Testing nine moments of two boson modes

The a are boson annihilation operators. Does any state have these means?
  (a) ⟨a₁a₂⟩ = 0.18, ⟨a₁³a₂⟩ = 0.6, ⟨a₁†a₁⟩ = 0.26, ⟨a₂†a₂⟩ = 0.52, ⟨a₁†²a₁²⟩ = 0.26, ⟨a₂†²a₂²⟩ = 0.74, ⟨a₂†a₁a₂²⟩ = 0, ⟨a₂†a₁²a₂⟩ = 0.4, ⟨a₁†a₂†a₁a₂⟩ = 0.14
  (b) ⟨a₁a₂⟩ = 0, ⟨a₁³a₂⟩ = −0.3, ⟨a₁†a₁⟩ = 0.5, ⟨a₂†a₂⟩ = 0.2, ⟨a₁†²a₁²⟩ = 0.4, ⟨a₂†²a₂²⟩ = 0.3, ⟨a₂†a₁a₂²⟩ = 0.3, ⟨a₂†a₁²a₂⟩ = 0.4, ⟨a₁†a₂†a₁a₂⟩ = 0.4
  (c) ⟨a₁a₂⟩ = 0.1, ⟨a₁³a₂⟩ = 0.4, ⟨a₁†a₁⟩ = 0.3, ⟨a₂†a₂⟩ = 0.2, ⟨a₁†²a₁²⟩ = 0.1, ⟨a₂†²a₂²⟩ = 0, ⟨a₂†a₁a₂²⟩ = −0.2, ⟨a₂†a₁²a₂⟩ = 0.1, ⟨a₁†a₂†a₁a₂⟩ = 0.3
  (d) ⟨a₁a₂⟩ = −0.08, ⟨a₁³a₂⟩ = 0, ⟨a₁†a₁⟩ = 0.24, ⟨a₂†a₂⟩ = 1.04, ⟨a₁†²a₁²⟩ = 0.16, ⟨a₂†²a₂²⟩ = 0.64, ⟨a₂†a₁a₂²⟩ = 0, ⟨a₂†a₁²a₂⟩ = 0, ⟨a₁†a₂†a₁a₂⟩ = 0.04

(a) For A = x₁·a₁†a₂† + x₂·a₁² + x₃·a₂†a₂ with real x, every state has ⟨A†A⟩ = xᵀMx ≥ 0. Here Mᵢⱼ is the real part of ⟨Oᵢ†Oⱼ⟩, for the operators O in A. The given means are real, so the adjoint of each operator has the same mean:
  M₁₁ = 1 + ⟨a₁†a₁⟩ + ⟨a₂†a₂⟩ + ⟨a₁†a₂†a₁a₂⟩; M₁₂ = ⟨a₁³a₂⟩; M₁₃ = ⟨a₁a₂⟩ + ⟨a₂†a₁a₂²⟩
  M₂₂ = ⟨a₁†²a₁²⟩; M₂₃ = ⟨a₂†a₁²a₂⟩
  M₃₃ = ⟨a₂†a₂⟩ + ⟨a₂†²a₂²⟩
With the given numbers, M = [[1.92, 0.6, 0.18], [0.6, 0.26, 0.4], [0.18, 0.4, 1.26]]. No principal 2 × 2 minor is negative. Completing squares,
  50xᵀMx = (1/13)(30x₁ + 13x₂ + 20x₃)² + (3/1508)(116x₁ − 161x₃)² − (2243/116)x₃².

The squared forms are independent, so a negative coefficient makes xᵀMx negative for some x, and no state has these means. For example, A = −3a₁² + a₁†a₂† + a₂†a₂ demands 1 + 2⟨a₁a₂⟩ + ⟨a₁†a₁⟩ + 2⟨a₂†a₂⟩ + 2⟨a₂†a₁a₂²⟩ − 6⟨a₂†a₁²a₂⟩ − 6⟨a₁³a₂⟩ + ⟨a₁†a₂†a₁a₂⟩ + 9⟨a₁†²a₁²⟩ + ⟨a₂†²a₂²⟩ ≥ 0, but 1 + 2·0.18 + 0.26 + 2·0.52 − 6·0.4 − 6·0.6 + 0.14 + 9·0.26 + 0.74 = −0.12.

(b) With the given numbers, M = [[2.1, −0.3, 0.3], [−0.3, 0.4, 0.4], [0.3, 0.4, 0.5]]. Completing squares,
  10xᵀMx = (1/4)(−3x₁ + 4x₂ + 4x₃)² + (6x₁ + x₃)² − (69/4)x₁².

No state has these means: A = 3a₁² + a₁†a₂† − 3a₂†a₂ demands 1 − 6⟨a₁a₂⟩ + ⟨a₁†a₁⟩ + 10⟨a₂†a₂⟩ − 6⟨a₂†a₁a₂²⟩ − 18⟨a₂†a₁²a₂⟩ + 6⟨a₁³a₂⟩ + ⟨a₁†a₂†a₁a₂⟩ + 9⟨a₁†²a₁²⟩ + 9⟨a₂†²a₂²⟩ ≥ 0, but 1 + 0.5 + 10·0.2 − 6·0.3 − 18·0.4 + 6·(−0.3) + 0.4 + 9·0.4 + 9·0.3 = −0.6.

(c) With the given numbers, M = [[1.8, 0.4, −0.1], [0.4, 0.1, 0.1], [−0.1, 0.1, 0.2]]. Completing squares,
  10xᵀMx = (4x₁ + x₂ + x₃)² + (−5x₁ + x₃)² − 23x₁².

No state has these means: A = −3a₁² + a₁†a₂† + 2a₂†a₂ demands 1 + 4⟨a₁a₂⟩ + ⟨a₁†a₁⟩ + 5⟨a₂†a₂⟩ + 4⟨a₂†a₁a₂²⟩ − 12⟨a₂†a₁²a₂⟩ − 6⟨a₁³a₂⟩ + ⟨a₁†a₂†a₁a₂⟩ + 9⟨a₁†²a₁²⟩ + 4⟨a₂†²a₂²⟩ ≥ 0, but 1 + 4·0.1 + 0.3 + 5·0.2 + 4·(−0.2) − 12·0.1 − 6·0.4 + 0.3 + 9·0.1 = −0.5.

(d) With the given numbers, M = [[2.32, 0, −0.08], [0, 0.16, 0], [−0.08, 0, 1.68]]. Completing squares,
  25xᵀMx = 4x₂² + (2/21)(−x₁ + 21x₃)² + (1216/21)x₁².

No square has a negative coefficient, which proves nothing by itself. But the means are those of (2 + a₁† + 3a₂† − a₁†a₂† + a₁†² − 2a₂†²)|0⟩, of squared norm 25.